Proving the ground-state spin of a seven-site cluster with nine bonds as a site energy varies

The seven sites have one orbital each, and the nine bonds are 1–2–3–4–5, 1–4, 1–6, 1–7, 2–5 and 3–5. The Hamiltonian is H = −Σ tᵢⱼhᵢⱼ + U Σ nᵢ↑nᵢ↓, where hᵢⱼ = Σσ (c†ᵢσ cⱼσ + h.c.) hops along a bond. The hopping tᵢⱼ is 1.5 on 1–2 and 1–4, and 1 on the other bonds, with U = 4.

Let H(λ) be this Hamiltonian with the energy of sites 3 and 5 raised by λ. E(S) is the finite model's lowest energy with seven electrons and total spin S. Which spin is lowest at each point of 1.5 ≤ λ ≤ 4?

Lower bounds are rounded down, intervals where the spin is proved are rounded inwards, and those that contain a crossing outwards. Percentages come from the printed intervals.

Values on a grid prove nothing in between, but each E is a minimum of functions linear in λ, and so is concave. It therefore lies above the chord through any two lower bounds, between their points, and below the straight line ⟨H(λ)⟩ of any one trial state, whose slope is that state's occupation of the shifted sites. The lower bounds below come from verified Cholesky factorizations (the numbers of multiplets are 784 for S = 1/2 and 392 for S = 3/2; 1.2 s in all), and the lines from the lowest state at each point, rounded upwards.

λ | E(1/2) ≥ | line above E(1/2) | E(3/2) ≥ | line above E(3/2) | other spins ≥
1.5 | −1.8584 | −4.281 + 1.6152λ | −1.9271 | −4.4841 + 1.7048λ | −0.6076
2 | −1.0835 | −4.041 + 1.4788λ | −1.0956 | −4.3308 + 1.6177λ | 0.3683
2.1 | −0.9372 | −3.977 + 1.4477λ | −0.9348 | −4.2892 + 1.5974λ | 0.5614
2.5 | −0.3843 | −3.6716 + 1.315λ | −0.3135 | −4.0794 + 1.5064λ | 1.3256
4 | 1.1687 | −2.1044 + 0.8184λ | 1.6334 | −2.6813 + 1.0788λ | 3.9665

The lines above E(1/2) from λ = 2.5 and 4 meet at λ ≈ 3.1559, at a height of 0.4784. The nearest rival chord, under E(3/2), is at 0.5378 there and clears both ends too, so S = 1/2 on that whole interval. Between λ = 2 and 2.1, the chord under E(1/2) minus the line −4.3308 + 1.6177λ above E(3/2) goes from 0.0119 to −0.00357, which gives S = 3/2 from 2 up to 2.076. Between λ = 2.1 and 2, the chord under E(3/2) minus the line −3.977 + 1.4477λ above E(1/2) goes from 0.00203 to −0.0140, which gives S = 1/2 from 2.1 down to 2.088. The points were chosen one at a time, each near the middle of a long stretch that was still open. Using every interval's chords and the lines from its two ends, they decide this much:

point added | proved | share of the range left open
1.5 and 4 | S = 3/2 on (1.5, 1.63); S = 1/2 on (3.24, 4) | 64%
2.5 | S = 3/2 on (1.5, 1.79); S = 1/2 on (2.27, 4) | 19%
2 | S = 3/2 on (1.5, 2.05); S = 1/2 on (2.15, 4) | 4.0%
2.1 | S = 3/2 on (1.5, 2.081); S = 1/2 on (2.088, 4) | 0.28%

The quartet and the doublet cross somewhere in 2.081 ≤ λ ≤ 2.088. At λ = 2.1 their lines' slopes are 1.5974 and 1.4477, so raising λ favours the doublet.